Lowest level of a hexomino with repulsive, hard and free walls

· · A ·
B C D E
F · · ·

In the union of these 6 unit squares, a particle has the energy ∫|∇ψ|² + ∮αψ², so that ∂ψ/∂n + αψ = 0 on the boundary. Here α = 0 (free, or Neumann) along the right of E; α = ∞ (hard, ψ = 0) along the top of BC, the right of A and the top of E; and α = 0.5 on every other wall. Bound the lowest eigenvalue λ, in the continuum. Where is the coarse lower bound's slack?

Bounds are rounded outwards (lower ones down, upper ones up). Gaps come from the printed bounds.

Along a straight run of squares, the energy per unit probability is at least the lowest level of an interval with the same length and end coefficients.

direction | runs | length | α at the ends | level ≥
along x | A | 1 | 0.5, ∞ | 3.373
along x | BCDE | 4 | 0, 0.5 | 0.072
along x | F | 1 | 0.5, 0.5 | 0.921
along y | AD | 2 | 0.5, 0.5 | 0.426
along y | BF | 2 | 0.5, ∞ | 1.028
along y | C, E | 1 | 0.5, ∞ | 3.373

No square's two runs are cheaper than D's, so slicing gives λ ≥ 0.498.

From above, try a piecewise bilinear ψ with these corner values:

 ·  ·  0  0  ·
 0  0  0  0  0
12 10  2  0  0
13 13  ·  ·  ·

Summed over A to F, ∫|∇ψ|² = (0 + 736 + 376 + 16 + 0 + 34)/6 = 581/3 and ∫ψ² = (0 + 1456 + 496 + 16 + 0 + 5200)/36 = 1792/9. The integral of ψ² is 549 where α = 0.5. So λ ≤ 8427/3584 ≤ 2.352.

Hersch's method gives each shared edge its own number p, and adds p∫ψ² over that edge to the energy on one side and −p∫ψ² on the other, which changes nothing in total. Each square then separates into intervals with these Robin coefficients at their ends (α at walls), and λ is at least the lowest square's level. The table gives each interval's two coefficients and its ground state, with rounded constants and coordinates measured within the square, and adds up the exact levels, each rounded down.

square | x ends: ground state | y ends: ground state | level ≥
A | (0.5, ∞): sin(1.84(1−x)) | (−1.07, 0.5): cosh(1.16(1−y) + 0.46) | 3.373 − 1.340 = 2.033
B | (0.5, 0.95): cos(1.12x − 0.42) | (−0.73, ∞): sin(0.876(1−y)) | 1.258 + 0.767 = 2.025
C | (−0.95, 0.01): cosh(1.16(1−x) + 0.0087) | (0.5, ∞): sin(1.84(1−y)) | −1.335 + 3.373 = 2.038
D | (−0.01, 0.95): cos(0.837x + 0.012) | (0.5, 1.07): cos(1.16y − 0.41) | 0.700 + 1.335 = 2.035
E | (−0.95, 0): cosh(1.16(1−x)) | (0.5, ∞): sin(1.84(1−y)) | −1.341 + 3.373 = 2.032
F | (0.5, 0.5): cos(0.960x − 0.48) | (0.5, 0.73): cos(1.05y − 0.44) | 0.921 + 1.104 = 2.025

Hence λ ≥ 2.025, set by B and F. Subdividing tightens this. Each row below uses the optimal p on its grid for the lower bound, and Rayleigh–Ritz with piecewise biquadratic functions for the upper one. Graded parts grow as 1:3:5:… from both ends.

parts per side | numbers p | functions | lower | upper | gap/upper | time
1 | 5 | 29 | 2.027 | 2.071 | 2.1% | 7 ms
2 equal | 34 | 107 | 2.039 | 2.063 | 1.2% | 10 ms
4 graded | 164 | 407 | 2.0510 | 2.0590 | 0.39% | 30 ms
8 graded | 712 | 1583 | 2.0552 | 2.0580 | 0.14% | 70 ms
16 graded | 2960 | 6239 | 2.05668 | 2.05761 | 0.045% | 0.3 s

With undivided squares, the best p makes all 6 levels equal, and their Lagrange multipliers act as probabilities. On the best trial state the 6 inequalities have a total slack of 2.05761 − 2.027 ≈ 0.031. The shares, uncertified, are:

square | multiplier | trial probability | slack
F | 69.5% | 72.5% | 13.0%
B | 19.2% | 19.9% | 7.1%
C | 6.4% | 5.8% | 40.6%
D | 3.1% | 1.4% | 33.2%
E | 0.9% | 0.3% | 0.8%
A | 0.9% | 0.1% | 5.3%